When does the finite-range well r⁴ first bind in the s wave? Pointwise and averaged bounds

Take H = −∇² − g v(r) (ħ = 1, mass ½) in the continuum in three dimensions, with v(r) = r⁴ for r < 1 and v = 0 beyond. Bound states with ℓ = 0 appear at g = g₁, g₂, …. Write the radial function at zero energy as f, and bound g₁ by iterating from f₀ = 1 − r/2. Compare the start 1 − r²/3, and the case of ℓ = 1.

Bounds are rounded outwards (lower ones down, upper ones up), and Temple's parameter ρ is rounded down. Errors and gaps come from the printed numbers.

Let h = Gf be the bounded solution of −h″ − 2h′/r = v f on r ≤ 1 with h′(1) = −h(1), which joins on to the radial function 1/r outside. G has a positive kernel and eigenvalues 1/gⱼ, so g₁ lies between the extremes of f/Gf for any positive f (Collatz–Wielandt). Put fₙ₊₁ = Gfₙ.

v f₀ = r⁴ − r⁵/2
f₁ = 2/21 − r⁶/42 + r⁷/112
f₀/f₁ has its minimum (1/2)/(9/112) = 56/9 ≈ 6.2222 at r = 1, and has its maximum 1/(2/21) = 21/2 = 10.5 at r = 0. Indeed f₀ − (56/9)f₁ = (1 − r)²(22 + 17r + 12r² + 7r³ + 2r⁴ − 3r⁵)/54 ≥ 0.
v f₁ = 2r⁴/21 − r¹⁰/42 + r¹¹/112
f₂ = 191/13104 − r⁶/441 + r¹²/6552 − r¹³/20384
f₁/f₂ has its minimum (9/112)/(253/20384) = 1638/253 ≈ 6.4743 at r = 1, and has its maximum (2/21)/(191/13104) = 1248/191 ≈ 6.5340 at r = 0. Indeed f₁ − (1638/253)f₂ = (1 − r)²(74 + 148r + 222r² + 296r³ + 370r⁴ + 444r⁵ − 258r⁶ − 201r⁷ − 144r⁸ − 87r⁹ − 30r¹⁰ + 27r¹¹)/85008 ≥ 0.

G is symmetric, so aᵢ₊ⱼ = ∫₀¹ r² v fᵢ fⱼ dr depends only on i + j, and each aₖ/aₖ₊₁ is a Rayleigh quotient above g₁.
a₀ = 1/7 − 1/8 + 1/36 = 23/504 ≈ 0.04563492
a₁ = 2/147 − 1/168 − 1/546 + 1/672 − 1/3360 = 67/9555 ≈ 0.007012036, a₀/a₁ = 10465/1608 ≈ 6.508085
a₂ = 191/91728 − 191/209664 − 1/5733 + 1/12348 + 1/124488 − 23/3669120 + 1/856128 = 351599/325328640 ≈ 0.001080750, a₁/a₂ = 2281216/351599 ≈ 6.488119
a₃ ≈ 0.00016659336, a₂/a₃ ≈ 6.487355
a₄ ≈ 0.000025679830, a₃/a₄ ≈ 6.487323

Temple's inequality needs a number ρ ≤ g₂. Here Tr G = ∫₀¹ r v dr = 1/6 ≈ 0.16667, so g₁ ≤ a₁/a₂ ≤ 6.489 gives g₂ ≥ 1/(1/6 − 1/6.489) ≥ 79.6. With ρ = 79.6, g₁ ≥ (ρaₖ₊₁ − aₖ)/(ρaₖ₊₂ − aₖ₊₁) if the numerator is positive, and k = 0 gives about 0.512523/0.0790157. The row for fₙ gives the extremes of fₙ₋₁/fₙ, and then Temple's lower and Rayleigh's upper bound from the unrounded moments up to a₂ₙ, each pair with its relative gap.

iterate | least ratio | greatest | gap/g₁ | Temple | Rayleigh | gap/g₁
f₁ | 6.22 | 10.50 | 66% | 6.48634 | 6.48812 | 0.027%
f₂ | 6.474 | 6.535 | 0.94% | 6.4873205 | 6.4873234 | 0.000045%

A validated node count gives 6.487321967 < g₁ < 6.487321969, and g₂ ≈ 154.0. Measured from the middle of that interval, the last step divided the least ratio's error by 20 and Rayleigh's by 560.

Starting instead from f₀ = 1 − r²/3:
v f₀ = r⁴ − r⁶/3
f₁ = 1/8 − r⁶/42 + r⁸/216
f₀/f₁ has its minimum (2/3)/(20/189) = 63/10 = 6.3 at r = 1, and has its maximum 1/(1/8) = 8 at r = 0. Indeed f₀ − (63/10)f₁ = (1 − r²)²(51 + 22r² − 7r⁴)/240 ≥ 0.
v f₁ = r⁴/8 − r¹⁰/42 + r¹²/216
f₂ = 29/1512 − r⁶/336 + r¹²/6552 − r¹⁴/45360
f₁/f₂ has its minimum (20/189)/(86/5265) = 1950/301 ≈ 6.4784 at r = 1, and has its maximum (1/8)/(29/1512) = 189/29 ≈ 6.5172 at r = 0. Indeed f₁ − (1950/301)f₂ = (1 − r²)²(339 + 678r² + 1017r⁴ − 705r⁶ − 320r⁸ + 65r¹⁰)/455112 ≥ 0.
a₀ = 1/7 − 2/27 + 1/99 = 164/2079 ≈ 0.07888408
a₁ = 1/56 − 1/216 − 1/546 + 19/22680 − 1/11016 = 2536/208845 ≈ 0.01214298, a₀/a₁ = 45305/6974 ≈ 6.496272
a₂ = 29/10584 − 29/40824 − 1/4368 + 1/15120 + 1/124488 − 43/12383280 + 1/3129840 = 271304/144950715 ≈ 0.001871698, a₁/a₂ = 3740283/576521 ≈ 6.487679
So a₁/a₂ gives g₁ ≤ 6.48768, an error of 0.0055% instead of 0.012%, and f₁/f₂ lies between 6.4784 and 6.518, a gap of 0.61% instead of 0.94%.

For ℓ = 1, the radial function is r f, −h″ − 4h′/r = v f with h′(1) = −3h(1), and aᵢ₊ⱼ = ∫₀¹ r⁴ v fᵢ fⱼ dr. From f₀ = 1 − 3r/4:
v f₀ = r⁴ − 3r⁵/4
f₁ = 5/252 − r⁶/54 + 3r⁷/280
f₀/f₁ has its minimum (1/4)/(13/1080) = 270/13 ≈ 20.769 at r = 1, and has its maximum 1/(5/252) = 252/5 = 50.4 at r = 0. Indeed f₀ − (270/13)f₁ = (1 − r)²(214 + 155r + 96r² + 37r³ − 22r⁴ − 81r⁵)/364 ≥ 0.
v f₁ = 5r⁴/252 − r¹⁰/54 + 3r¹¹/280
f₂ = 109/126360 − 5r⁶/13608 + r¹²/9720 − 3r¹³/58240
f₁/f₂ has its minimum (13/1080)/(17/31104) = 1872/85 ≈ 22.024 at r = 1, and has its maximum (5/252)/(109/126360) = 17550/763 ≈ 23.001 at r = 0. Indeed f₁ − (1872/85)f₂ = (1 − r)²(542 + 1084r + 1626r² + 2168r³ + 2710r⁴ + 3252r⁵ − 2906r⁶ − 2179r⁷ − 1452r⁸ − 725r⁹ + 2r¹⁰ + 729r¹¹)/642600 ≥ 0.
a₀ = 1/9 − 3/20 + 9/176 = 97/7920 ≈ 0.01224747
a₁ = 5/2268 − 1/672 − 1/810 + 31/20160 − 9/19040 = 241/440640 ≈ 0.0005469317, a₀/a₁ = 59364/2651 ≈ 22.39306
a₂ ≈ 0.000024607988, a₁/a₂ ≈ 22.22578
a₃ ≈ 1.1080342×10⁻⁶, a₂/a₃ ≈ 22.20869
a₄ ≈ 4.9896081×10⁻⁸, a₃/a₄ ≈ 22.20684
Tr G = 1/18 ≈ 0.055556 and g₁ ≤ a₁/a₂ ≤ 22.23 allow ρ = 94.5. Temple's quotient at f₂ is about 0.00008010125/(3.607145×10⁻⁶), so the moments give 22.20627 ≤ g₁ ≤ 22.20684, while f₁/f₂ lies between 22.02 and 23.01. These gaps are 0.0026% and 4.5% of the node count's g₁ ≈ 22.2066.